A one-dimensional cluster A₃B₂ with contact forces

The real line holds three bosons A of mass 5 and two bosons B of mass 1. H = Σpᵢ²/2mᵢ + Σgᵢⱼδ(xᵢ − xⱼ) over ten pairs (ħ = 1), where g(AA) = 0, g(AB) = −1 and g(BB) = −1. Is A₃B₂ stable, and where is the bottom E of its spectrum?

Decimal bounds, including those on the margin of stability, are rounded outwards (lower ones down, upper ones up). Percentages come from the printed bounds.

A pair of reduced mass μ has the cusp exp(−κ|x|), with κ = −μg: κ(AA) = 0 × 5/2 = 0, κ(AB) = 1 × 5/6 = 5/6 and κ(BB) = 1 × 1/2 = 1/2. So AB is bound at −½ × 5/6 × 1 = −5/12 and B₂ is bound at −½ × 1/2 × 1 = −1/4.

Hall–Post: the internal kinetic energy is the sum of the pairs' relative ones with weights (mᵢ + mⱼ)/17, and each weight divides that pair's energy. That gives E ≥ −6 × (5/12)/(6/17) − (1/4)/(2/17) = −221/24 ≥ −9.2084.

Barta: E is at least the least Hψ/ψ of any positive ψ. The product ψ of the ten cusps cancels every δ, and decays in each gap at the rate a = Σκ of the pairs spanning it. With vᵢ = −∂ᵢ ln ψ/mᵢ, the six orderings up to reflection have
ordering | a | v | Hψ/ψ = −Σ½mv² | probability
AAABB | 5/3, 10/3, 5, 3 | −1/3, −1/3, −1/3, 2, 3 | −5/18 − 5/18 − 5/18 − 2 − 9/2 = −22/3 | 243/2357
AABAB | 5/3, 10/3, 3, 3 | −1/3, −1/3, 1/3, 0, 3 | −5/18 − 5/18 − 1/18 − 9/2 = −46/9 | 405/2357
AABBA | 5/3, 10/3, 3, 5/3 | −1/3, −1/3, 1/3, 4/3, 1/3 | −5/18 − 5/18 − 1/18 − 8/9 − 5/18 = −16/9 | 729/2357
ABAAB | 5/3, 3, 3, 3 | −1/3, −4/3, 0, 0, 3 | −5/18 − 8/9 − 9/2 = −17/3 | 450/2357
ABABA | 5/3, 3, 3, 5/3 | −1/3, −4/3, 0, 4/3, 1/3 | −5/18 − 8/9 − 8/9 − 5/18 = −7/3 | 405/2357
BAAAB | 3, 3, 3, 3 | −3, 0, 0, 0, 3 | −9/2 − 9/2 = −9 | 125/2357
The least value, in BAAAB, proves E ≥ −9. The probabilities go as 1/Πa, halved for ABABA and BAAAB with no separate mirror image, and averaging gives E ≤ −9768/2357 ≤ −4.1442.

The v need not be a gradient. Squaring ∂ᵢ + mᵢvᵢ proves E ≥ −max Σ½mv² whenever the separation speeds of two neighbours, before and after their exchange, add up to at least −2g: 0 for AA, 2 for AB and 2 for BB. The optimum rounds to this, with v reversed and negated in mirror images.
ordering | v | Σ½mv²
AAABB | −0.28, −0.28, −0.28, 1.59, 2.59 | 5.2061
AABAB | −0.5, −0.5, 0.28, 0.41, 2.63 | 5.1679
AABBA | −0.63, −0.63, 0.21, 1.21, 0.99 | 5.18885
ABAAB | −0.73, −1.01, 0.21, 0.21, 2.49 | 5.16285
ABABA | −0.88, −1.16, 0, 1.16, 0.88 | 5.2176
BAAAB | −2.28, 0, 0, 0, 2.28 | 5.1984
In AAABB, for instance, AA has 2 × 0 = 0, AB has 1.87 + 0.13 = 2 with AABAB and BB has 2 × 1 = 2. Hence E ≥ −5.2176.

For an upper bound, let the rate in a gap depend freely on the two groups that it separates: a = 2.9 for A–A₂B₂, 2.6 for B–A₃B, 4.4 for A₂–AB₂, 4 for AB–A₂B and 4.5 for B₂–A₃.
ordering | probability, rounded to sum to 1 | v | Σ½mv² | contacts Σga
AAABB | 0.1781 | −0.58, −0.3, −0.02, 1.9, 2.6 | 6.252 | −4.5 − 2.6 = −7.1
AABAB | 0.2003 | −0.58, −0.3, 0.4, 0.28, 2.6 | 4.722 | −4.4 − 4 − 2.6 = −11
AABBA | 0.1796 | −0.58, −0.3, 0.4, 1.1, 0.58 | 2.592 | −4.4 − 4 − 2.9 = −11.3
ABAAB | 0.2203 | −0.58, −1.1, 0, 0.28, 2.6 | 5.022 | −2.9 − 4 − 2.6 = −9.5
ABABA | 0.0988 | −0.58, −1.1, 0, 1.1, 0.58 | 2.892 | −2.9 − 4 − 4 − 2.9 = −13.8
BAAAB | 0.1229 | −2.6, −0.28, 0, 0.28, 2.6 | 7.152 | −2.6 − 2.6 = −5.2
The unrounded entries give E ≤ −4.7968, and sums of 3, 8 and 24 such functions, with identical particles told apart and then symmetrized, give −4.8373, −4.8673 and −4.9069 (7.5 s).

Against E ≤ −4.9069, relative gaps are 88% for Hall–Post, 83% for Barta and 5.7% for the unrounded v, whose bound is −5.1863 (20 ms). Uncertified, the optimum's multipliers (and the trial state) give probability 0.219 (0.225) to ABAAB, 0.204 (0.207) to AABAB and 0.230 (0.193) to AAABB, the trial state's three likeliest orderings, while ⟨δ⟩ is 1.13 (1.36) for AA, 1.52 (1.43) for AB and 1.27 (1.21) for BB.

The same bound on the fragments gives thresholds of at least −3.1453 for A + A₂B₂, at least −1.8750 for B + A₃B, at least −1.4901 for AB + A₂B, at least −1.4497 for A₂ + AB₂ and −1/4 for B₂ + A₃. So A₃B₂ is stable, by at least 1.7616, or about 36% of |E|.